A ground-state bootstrap for a spin-½ chain with YIY, XX, XZ, ZX and ZZ terms

Each site n ∈ ℤ has a spin ½, with Pauli matrices Xₙ, Yₙ, Zₙ, and

H = Σₙ [−YₙYₙ₊₂ − 0.5 XₙXₙ₊₁ − 2 (XₙZₙ₊₁ + ZₙXₙ₊₁) + 0.5 ZₙZₙ₊₁].

Without a trial state, bound ⟨YₙYₙ₊₂⟩ and the energy per site, e, in every translation-invariant ground state.

Bounds are rounded outwards (lower ones down, upper ones up). Widths and percentages come from the printed bounds.

A ground state is stationary and no local operator A can lower its energy, so ⟨[H, A]⟩ = 0 and ⟨A†[H, A]⟩ ≥ 0. Here

[H, Xₙ] = 2i(−2Xₙ₋₁Yₙ + 0.5Zₙ₋₁Yₙ − 2YₙXₙ₊₁ + 0.5YₙZₙ₊₁ + Yₙ₋₂Zₙ + ZₙYₙ₊₂),
[H, Yₙ] = 2i(2Xₙ₋₁Xₙ − 0.5Xₙ₋₁Zₙ − 0.5Zₙ₋₁Xₙ − 2Zₙ₋₁Zₙ + 2XₙXₙ₊₁ − 0.5XₙZₙ₊₁ − 0.5ZₙXₙ₊₁ − 2ZₙZₙ₊₁),
[H, Zₙ] = 2i(0.5Xₙ₋₁Yₙ + 2Zₙ₋₁Yₙ + 0.5YₙXₙ₊₁ + 2YₙZₙ₊₁ − Yₙ₋₂Xₙ − XₙYₙ₊₂).

A semidefinite program over locally translation-invariant density matrices on four spins gives only ⟨YₙYₙ₊₂⟩ ≥ −1. Each line adds one equation, or the real part of one inequality, rescaled and with its strings translated to the origin. It was picked for its gain and brevity, from up to 12 violated ones tried at that step. Its value at the previous optimum and the program's new bound follow.
- A = 2X₂ + iX₁Y₂: ⟨X₁X₂ + 14X₁Z₂ + 10Z₁X₂ − 5Z₁Z₂ − 8X₁X₃ + 2X₁Z₃ + 10Y₁Y₃⟩ ≥ 8 (was −10.00), and now ⟨YₙYₙ₊₂⟩ ≥ −0.382.
- A = 2Z₂ + iY₁X₂ − iZ₁Y₂: ⟨3X₁X₂ + 2X₁Z₂ + 10Z₁X₂ + 2X₁X₃ + 6Y₁Y₃ − Z₁X₃ − 2Z₁Z₃ − 2Y₁Y₄⟩ ≥ 4 (was 1.94), and now ⟨YₙYₙ₊₂⟩ ≥ −0.364.
- A = 2Z₁ + X₂ − 2iY₁Z₂: ⟨6X₁X₂ + 34X₁Z₂ + 4Y₁Y₂ + 10Z₁X₂ − 5Z₁Z₂ − 4X₁Z₃ + 18Y₁Y₃ − 16Z₁Z₃ − 4Y₁Y₄⟩ ≥ 16 (was 13.45), and now ⟨YₙYₙ₊₂⟩ ≥ −0.355.
- A = 2Z₂ − iZ₁Y₂: ⟨5X₁X₂ + 10X₁Z₂ + 14Z₁X₂ − Z₁Z₂ + 10Y₁Y₃ − 2Z₁X₃ − 8Z₁Z₃⟩ ≥ 8 (was 7.39), and now ⟨YₙYₙ₊₂⟩ ≥ −0.349.

Starting afresh from e ≤ 3.083:
- A = Y₂ − iX₁X₂: ⟨X₁X₂ + 8X₁Z₂ − 4Y₁Y₂ + 8Z₁X₂ − 2Z₁Z₂ − 4X₁X₃ + X₁Z₃ + 4Y₁Y₃⟩ ≥ 4 (was −16.17), and now e ≤ 0.197.
- A = X₁Z₂ + 2Y₁Y₂ + Z₁X₂: ⟨7X₁X₂ + 20X₁Z₂ + 4Y₁Y₂ + 20Z₁X₂ − 7Z₁Z₂ + 16X₁X₃ + 8Y₁Y₃ + 16Z₁Z₃ + 4Y₁Y₄⟩ ≥ 0 (was −22.23), and now e ≤ −0.026.
- A = Z₁ − 2Z₂ + 2iZ₁Y₂: ⟨9X₁X₂ + 18X₁Z₂ + 2Y₁Y₂ + 36Z₁X₂ + 4Z₁Z₂ + 18Y₁Y₃ − 4Z₁X₃ − 16Z₁Z₃⟩ ≥ 16 (was −14.27), and now e ≤ −0.375.
The short conditions tried left ⟨YₙYₙ₊₂⟩ ≤ 1 almost or wholly unchanged.

The state may be averaged over complex conjugation and over the Pauli strings that commute with H, which settles many equations. With the remaining ones that fit the window (for single strings A within it), and the inequalities of all A on k adjacent spins, the bounds are as follows. Widths are those of e, relative to the estimate |e| ≈ 2.70809 from the trial state below.

spins | k | equations | ⟨YₙYₙ₊₂⟩ | e | width / |e| | time
3 | 1 | 1 | −0.825 to 1 | −3.083 to 0.001 | 114% | 0.06 s
4 | 2 | 2 | −0.236 to 0.980 | −3.083 to −1.126 | 72% | 0.1 s
5 | 3 | 16 | −0.011 to 0.377 | −2.861 to −2.080 | 29% | 0.6 s
6 | 3 | 56 | 0.037 to 0.357 | −2.861 to −2.150 | 26% | 7 s

A matrix-product state of bond dimension 32 has ⟨YₙYₙ₊₂⟩ = 0.1774 and proves e ≤ −2.70809. On six spins:

conditions | ⟨YₙYₙ₊₂⟩
equations only | −0.834 to 1
equations, k = 1 | −0.507 to 1
equations, k = 2 | −0.153 to 0.931
equations, k = 3 | 0.037 to 0.357
e ≤ −2.70809 only | −0.037 to 0.530
equations, k = 3, e ≤ −2.70809 | 0.112 to 0.305

The interval from commutators, of width 0.320, is 1.8 times narrower than the one from the trial energy, of width 0.567. On six spins positivity alone gives e ≥ −2.861, and commutators add nothing to these digits. Without a trial state, the best bounds are 0.037 ≤ ⟨YₙYₙ₊₂⟩ ≤ 0.357 and −2.861 ≤ e ≤ −2.150. They come from the first table's row for six spins. The programs' certificates are not printed.